Ising model on the fcc lattice, with J₁, J₂, J₃, J₄, J₆ and h

The infinite fcc lattice consists of the integer points (x, y, z) with x + y + z even, with metric R² = x² + y² + z². Each site has a spin σ = ±1, and H = Σ J σᵢσⱼ − Σ h σᵢ, counting each pair once, with couplings labelled by symmetry class.

class | R² | example | pairs per site
1 | 2 | (0,0,0) to (1,1,0) | 6
2 | 4 | (0,0,0) to (2,0,0) | 3
3 | 6 | (0,0,0) to (2,1,1) | 12
4 | 8 | (0,0,0) to (2,2,0) | 6
6 | 12 | (0,0,0) to (2,2,2) | 4

Bound the ground-state energy per site, E₀, for (J₁, J₂, J₃, J₄, J₆, h) = (12, −2, 7, 6, 3, 295) and (5, 2, 2, 2, 1, 13).

With spatial averages M = ⟨σ⟩ and C = ⟨σᵢσⱼ⟩, the energy per site is E = 6J₁C₁ + 3J₂C₂ + 12J₃C₃ + 6J₄C₄ + 4J₆C₆ − hM. An inequality that holds in every state of a small cluster can be averaged over all the cluster's symmetry images. That makes it a linear constraint on these moments in any configuration, periodic or not. Below, a, b, c, … are the values on a cluster's sites, in order, and brackets give the classes of their pairs. Each step adds a constraint that the last optimum violates, and minimizes E again. The steps were picked from a wider search, with the final certificate known.

For (12, −2, 7, 6, 3, 295), E = −295M + 72C₁ − 6C₂ + 84C₃ + 36C₄ + 12C₆. Term by term, E ≥ −505 at the moments (M, C₁, C₂, C₃, C₄, C₆) = (1, −1, 1, −1, −1, −1).
On the pair a (0,0,0), b (2,1,1) [in class 3], L₁ = ⟨(1−a)(1−b)⟩ = 1 − 2M + C₃ ≥ 0. It was −2 at the last optimum; now linear programming gives E ≥ −337 at (1, −1, 1, 1, −1, −1).
On (0,0,0), (1,1,0) [in class 1], L₂ = ⟨(1−a)(1−b)⟩ = 1 − 2M + C₁ ≥ 0. It was −2; now E ≥ −210 at (0, −1, 1, −1, −1, −1).
On the tetrahedron a (0,0,0), b (2,0,0), c (0,2,0), d (0,0,2) [ab, ac, ad in class 2; bc, bd, cd in 4], ⟨(b+c+d−a−1)²⟩ = 5 − 4M − 6C₂ + 6C₄ ≥ 1, as the sum is odd, so L₃ = 2 − 2M − 3C₂ + 3C₄ ≥ 0. It was −4; now E ≥ −202 at (0, −1, −1/3, −1, −1, −1).
On a (0,0,0), b (2,2,0), c (0,1,1), d (1,2,1), e (2,0,2), f (1,1,2) [ac, bd, cd, cf, df, ef in 1; ad, af, bc, bf, ce, de in 3; ab, ae, be in 4], ⟨(a+b+c+d+e+f−3)²⟩ = 15 − 36M + 12C₁ + 12C₃ + 6C₄ ≥ 1, so L₄ = 7 − 18M + 6C₁ + 6C₃ + 3C₄ ≥ 0. It was −8; now E ≥ −161 at (1, 1, −1/3, 1, −1/3, −1).
On (0,0,0), (2,2,2) [in class 6], L₅ = ⟨(1−a)(1−b)⟩ = 1 − 2M + C₆ ≥ 0. It was −2; now E ≥ −137 at (1, 1, −1/3, 1, −1/3, 1).
On a (2,0,0), b (1,1,0), c (0,2,0), d (1,0,1), e (0,1,1), f (0,0,2), g (2,2,2) [ab, ad, bc, bd, be, ce, de, df, ef in 1; ae, bf, bg, cd, dg, eg in 3; ac, af, ag, cf, cg, fg in 4], ⟨(a+b+c+d+e+f+g−4)²⟩ = 23 − 56M + 18C₁ + 12C₃ + 12C₄ ≥ 1, so L₆ = 11 − 28M + 9C₁ + 6C₃ + 6C₄ ≥ 0. It was −4; now E ≥ −131 at (3/5, 1/5, 11/15, 1/5, 7/15, 1/5).
On the centred hexagon a (0,1,−1), b (1,2,−1), c (0,0,0), d (1,1,0), e (2,2,0), f (1,0,1), g (2,1,1) [ab, ac, ad, bd, be, cd, cf, de, df, dg, eg, fg in 1; ae, af, bc, bg, cg, ef in 3; ag, bf, ce in 4], ⟨(a+b+c+d+e+f+g−4)²⟩ = 23 − 56M + 24C₁ + 12C₃ + 6C₄ ≥ 1, so L₇ = 11 − 28M + 12C₁ + 6C₃ + 3C₄ ≥ 0. It was −4/5; now E ≥ −1157/9 at (5/9, 7/27, 5/9, 1/9, 7/27, 1/9).
The certificate is E + 1157/9 = (110/3)L₁ + 2L₃ + (49/18)L₄ + 12L₅ + (19/9)L₆ + (55/18)L₇, in which no term is negative. From above, a search of periodic cells suggests σ = −1 only at (0,0,0), (1,0,1), with periods (2,0,0), (1,3,0), (1,0,3) (9-site cell). Per cell 20 of 54, 6 of 27, 48 of 108, 20 of 54 and 16 of 36 pairs are antiparallel, which matches the optimum, so E₀ = −1157/9.
Relative to the ordering energy (a uniformly random configuration’s energy minus this one’s), 1157/9, the gap went 293%, 162%, 63%, 57%, 25%, 6.6%, 1.9%, 0, and dropping one constraint reopens it to 19% (L₁), 2.1% (L₃), 4.2% (L₄), 12% (L₅), 6.6% (L₆) or 1.9% (L₇). As C₃ = 1/9 − (1/3)L₁ + (5/9)L₄ − (2/9)L₆ − (1/9)L₇, any configuration within ε of E₀ has 1/9 − (2/19)ε ≤ C₃ ≤ 1/9 + (10/49)ε.

For (5, 2, 2, 2, 1, 13), E = −13M + 30C₁ + 6C₂ + 24C₃ + 12C₄ + 4C₆. With L₁ to L₇, E ≥ −632/9 at (−4/9, −1, −1, −1, −1, −1).
On (1,2,−1), (0,0,0), (2,1,1) [all pairs in class 3], (a+b+c)² ≥ 1 gives L₈ = 1 + 3C₃ ≥ 0. It was −2; now E ≥ −514/9 at (−2/9, −1, −1, −1/3, −1, −1).
On a (0,0,0), b (2,0,0), c (1,1,0), d (1,0,1), e (0,1,1), f (2,1,1), g (0,2,2), k (2,2,2), add these lines, whose means follow the arrows:
  −(a + b + e + f) − 2(c + d + g + k) → −12M
  2cd + ac + ad + bc + bd + ce + cf + de + df + eg + fk → 12C₁
  2gk → 2C₂
  2(cg + ck + dg + dk) + af + be + ek + fg → 12C₃
  ag + bk → 2C₄
  ak + bg → 2C₆
Over 2⁸ states the least sum is −6, so L₉ = 3 − 6M + 6C₁ + C₂ + 6C₃ + C₄ + C₆ ≥ 0. It was −20/3; now E ≥ −39 at (−1, −1, −1, −1/3, −1, 1).
On a (0,0,0), b (1,1,0), c (0,2,0), d (1,0,1), e (0,1,1), f (2,1,1), g (1,2,1), k (2,0,2), l (2,2,2), add:
  −(d + e + f + g) − 2(a + b + c + k + l) → −14M
  4(ab + bc) + 2(ad + ae + bd + be + bf + bg + ce + cg + dk + fk + fl + gl) + de + df + eg + fg → 36C₁
  4(ac + kl) + dg + ef → 10C₂
  4(bk + bl) + 2(af + ag + cd + cf + dl + ek + el + gk) → 24C₃
  4(ak + cl) → 8C₄
  4(al + ck) → 8C₆
Over 2⁹ states the least sum is −12, so L₁₀ = 6 − 7M + 18C₁ + 5C₂ + 12C₃ + 4C₄ + 4C₆ ≥ 0. It was −14; now E ≥ −169/9 at (−1, −16/27, 1/3, −1/3, −1, 1).
On a (0,0,0), b (1,1,0), c (2,2,0), d (1,0,1), e (0,1,1), f (2,1,1), g (1,2,1), k (2,0,2), l (1,1,2), m (0,2,2), add:
  −(b + d + e + f + g + l) − 2(a + c + k + m) → −14M
  2(ab + ad + ae + bc + cf + cg + dk + em + fk + gm + kl + lm) + bd + be + bf + bg + de + df + dl + eg + el + fg + fl + gl → 36C₁
  bl + dg + ef → 3C₂
  2(af + ag + al + bk + bm + cd + ce + cl + dm + ek + fm + gk) → 24C₃
  4(ac + ak + am + ck + cm + km) → 24C₄
Over 2¹⁰ states the least sum is −11, so L₁₁ = 11 − 14M + 36C₁ + 3C₂ + 24C₃ + 24C₄ ≥ 0. It was −82/3; now E ≥ −103/9 at (1/3, 4/9, −1, −1/3, −17/36, −7/36).
On the sites of L₁₀, add:
  −2(b + d + e + f + g) − 3(a + c) − 4(k + l) → −24M
  4(dk + fk + fl + gl) + 3(ab + ad + ae + bc + ce + cg) + 2(bd + be + bf + bg + de + df + eg + fg) → 50C₁
  8kl + 4ac + 2(dg + ef) → 16C₂
  4(bk + bl + dl + ek + el + gk) + 3(af + ag + cd + cf) → 36C₃
  6(ak + cl) → 12C₄
  6(al + ck) → 12C₆
Over 2⁹ states the least sum is −18, so L₁₂ = 9 − 12M + 25C₁ + 8C₂ + 18C₃ + 6C₄ + 6C₆ ≥ 0. It was −17/9; now E ≥ −21171/1901 at (195/1901, 49/1901, 781/1901, −1/3, −295/1901, −1511/1901).
On a (2,−1,−1), b (−1,2,−1), c (0,0,0), d (1,1,0), e (1,0,1), f (0,1,1), g (−1,−1,2), k (2,2,2), add:
  −6(a + b + g + k) − 12(c + d + e + f) → −72M
  12(cd + ce + cf + de + df + ef) → 72C₁
  5(ac + ad + ae + bc + bd + bf + cg + dk + eg + ek + fg + fk) → 60C₃
  9(af + be + ck + dg) → 36C₆
Over 2⁸ states the least sum is −48, so L₁₃ = 4 − 6M + 6C₁ + 5C₃ + 3C₆ ≥ 0. It was −2920/5703; now E ≥ −142379/12789 at (425/4263, −13/4263, 1223/4263, −1/3, −1255/12789, −7319/12789).
The certificate is E + 142379/12789 = (284/261)L₈ + (352/1421)L₉ + (953/1421)L₁₀ + (475/1421)L₁₁ + (248/1421)L₁₂ + (32/4263)L₁₃. Take σ = −1 only at (0,0,0), (0,2,0), (1,0,1), (1,2,1), with periods (2,0,0), (1,3,0), (1,0,3) (9-site cell). Per cell 28 of 54, 8 of 27, 72 of 108, 28 of 54 and 24 of 36 pairs are antiparallel, and the moments are (1/9, −1/27, 11/27, −1/3, −1/27, −1/3), so −142379/12789 ≤ E₀ ≤ −89/9. The gap, (352/1421)·(4/27) + (953/1421)·(10/9) + (475/1421)·(4/9) + (248/1421)·(16/9) + (32/4263)·(4/9) = 15910/12789, comes from L₉ = 4/27, L₁₀ = 10/9, L₁₁ = 4/9, L₁₂ = 16/9 and L₁₃ = 4/9. The search did not close it.
Relative to the ordering energy, 89/9, the gap went 610%, 478%, 294%, 90%, 16%, 13%, 13%, and dropping one constraint widens it to 35% (L₈), 15% (L₉), 27% (L₁₀), 90% (L₁₁) or 16% (L₁₂). Dropping another loses only 0.039% (L₁₃) of that energy. The simpler choice of σ = −1 only where 2x + z ≡ 0, 1 mod 4 (4-site cell, chalcopyrite-like order) has moments (0, −1/3, 1/3, 1/3, −1/3, −1), so the certificate's nonzero terms are L₈ = 2, L₉ = 2, L₁₀ = 1/3, L₁₂ = 4/3 and L₁₃ = 2/3, and it lies (284/261)·2 + (352/1421)·2 + (953/1421)·(1/3) + (248/1421)·(4/3) + (32/4263)·(2/3) = 40067/12789 above the lower bound.

The searches whose results were kept took 2 s.